O(3) quantum rotors on the cross-linked ladder

Each site of the infinite cross-linked ladder (two legs, with both diagonals in every square) has a unit vector n with 3 components, whose squared angular momentum L² has levels l(l + 1). A site has 2 leg bonds, 1 rung bond and 2 diagonal bonds.
H = ½ Σ L_i² − (1/3) Σ_leg n_i·n_j − (1/12) Σ_rung n_i·n_j − Σ_diagonal n_i·n_j.
Bound the ground-state energy per site, e.

Bounds are rounded outwards (lower ones down, upper ones up). Gaps come from the printed bounds.

Write the coupling as −(11/8)n·γn, where the matrix γ has 4/33 on leg bonds, 1/33 on rung bonds and 4/11 on diagonal bonds. Then −1 ≤ γ ≤ 1, and dropping L² gives e ≥ −11/8. Next give each bond the share |γ_ij| of its ends' kinetic energy. Its ground state is rotation invariant, and there it is |γ_ij| times the pendulum L² − (11/4) cos θ, with cos θ = n_i·n_j, which is tridiagonal on the zonal harmonics C_l, since cos θ C_l = ((l + 1)C_(l+1) + l C_(l−1))/(2l + 1). Its off-diagonal entries are negative, so putting any positive numbers in place of the C_l bounds it by the least ratio of a row's value to its C_l. Successive ratios C_l/C_(l−1) = 0.346, 0.163, 0.104, 1, 1, … give at least −0.9521. The shares add up to ½ per site, so e ≥ −0.477.

Completing a square gives L_i² ≥ div F_i − F_i² for any tangent field F_i. For a matrix B = b(γ), let F_i be the part of (Bn)_i tangent to the sphere, and s = n_i·(Bn)_i. Then L_i² ≥ 2(B_ii − s) + s² − (Bn)_i², and s² − 2s ≥ −1. What is left of H is a quadratic form in unit vectors, which its extreme eigenvalue bounds, so
e ≥ tr b − 1/2 − ½ max(b² + (11/4)γ),
with the trace taken per site and the maximum over −1 ≤ γ ≤ 1. Closed walks, with steps u = 4/33, v = 1/33 and w = 4/11, give tr γ² = 2u² + v² + 2w² = 107/363, tr γ³ = 12uvw = 64/3993, tr γ⁴ = 6u⁴ + 12u²v² + 36u²w² + v⁴ + 12v²w² + 6w⁴ ≈ 0.178 and tr γ⁵ = 120u³vw + 40uv³w + 120uvw³ ≈ 0.0236, while tr γ = 0.
b = 1.529 − 0.899γ has tr b = 1.529 and b² + (11/4)γ = 2.337841 + 0.000858γ + 0.808201γ² ≤ 3.1469, so e ≥ −0.545.
b = 1.683 − 0.931γ − 0.37γ² has tr b ≈ 1.57394 and b² + (11/4)γ = 2.832489 − 0.383746γ − 0.378659γ² + 0.68894γ³ + 0.1369γ⁴ ≤ 2.8961, so e ≥ −0.375.
b = 1.684 − 0.823γ − 0.356γ² − 0.212γ³ has tr b ≈ 1.57567 and b² + (11/4)γ = 2.835856 − 0.021864γ − 0.521679γ² − 0.12804γ³ + 0.475688γ⁴ + 0.150944γ⁵ + 0.044944γ⁶ ≤ 2.8361, so e ≥ −0.343.
The spherical model's b = √(2.75388 − (11/4)γ) has tr b ≥ 1.5664 by Gauss quadrature, so e ≥ −0.311.

From above, independent rotors with |ψ|² = exp(κ cos θ) have ⟨cos θ⟩ = m(κ) = coth κ − 1/κ and energy ¼κm − (11/8)m². At κ = 2.4, m = 0.5999 and e ≤ −0.134. Let h = (11/4)γn. The Jastrow state |ψ|² = exp(½β Σ n·h) has, by parts, the energy (¼β − ½)⟨n·h⟩. Take β = 0.77. Given the neighbours, n·h has the mean |h|m(β|h|). As m(x)/x falls, |h| ≤ 11/4, and ⟨h²⟩ ≥ 107/48 by Griffiths' inequality, ⟨n·h⟩ ≥ (107/132)m(2.1175) ≥ 0.4516, and e ≤ −0.138. Let |ψ|² be the distribution of the directions of Gaussian vectors, each component with covariance R = (11/4 + 0.11 − (11/4)γ)^(−1/2). Their correlation ρ ≥ 0.2004, 0.2007 and 0.2968 across bonds gives ⟨n_i·n_j⟩ = (8/(3π))ρ ₂F₁(½, ½; 5/2; ρ²) ≥ 0.1707, 0.1710 and 0.2542. The kinetic energy is ⅛ of the Fisher information under rotations, which forgetting the lengths can't raise. So it is at most ¾(R_ii (R⁻¹)_ii − 1) ≤ 0.1692, and e ≤ 0.1692 − 1/3 × 0.1707 − 1/24 × 0.1710 − 0.2542 ≤ −0.149.

The table collects the lower bounds, by the degree of b. Gaps to −0.149 are relative to the best trial state's |e|, 0.149.
method | e ≥ | gap | seconds
single bonds | −0.477 | 220% | –
degree 1 | −0.545 | 266% | 0.004
degree 2 | −0.375 | 152% | 0.005
degree 3 | −0.343 | 130% | 0.007
degree 5 | −0.321 | 115% | 0.01
degree 8 | −0.315 | 111% | 0.03
square root | −0.311 | 109% | 0.2
So −0.311 ≤ e ≤ −0.149. Second-order perturbation theory gives −(1/9 + 1/2 × 1/144 + 1)/6 ≈ −0.186, which isn't excluded. Spin waves give −11/8 + 1.564 ≈ 0.19, above a trial state.

With the coupling scaled, and the better lower bound's gap relative to the size of the upper bound:
factor | e ≥ (bonds) | e ≥ (square root) | e ≤ | state | gap
1/8 | −0.00979 | −0.00441 | −0.00287 | Jastrow | 54%
1/4 | −0.0386 | −0.0180 | −0.0112 | Jastrow | 61%
1/2 | −0.144 | −0.076 | −0.041 | Jastrow | 85%
2 | −1.356 | −1.038 | −0.798 | product | 30%
4 | −3.42 | −2.88 | −2.56 | product | 13%
16 | −17.59 | −16.25 | −15.74 | product | 3.2%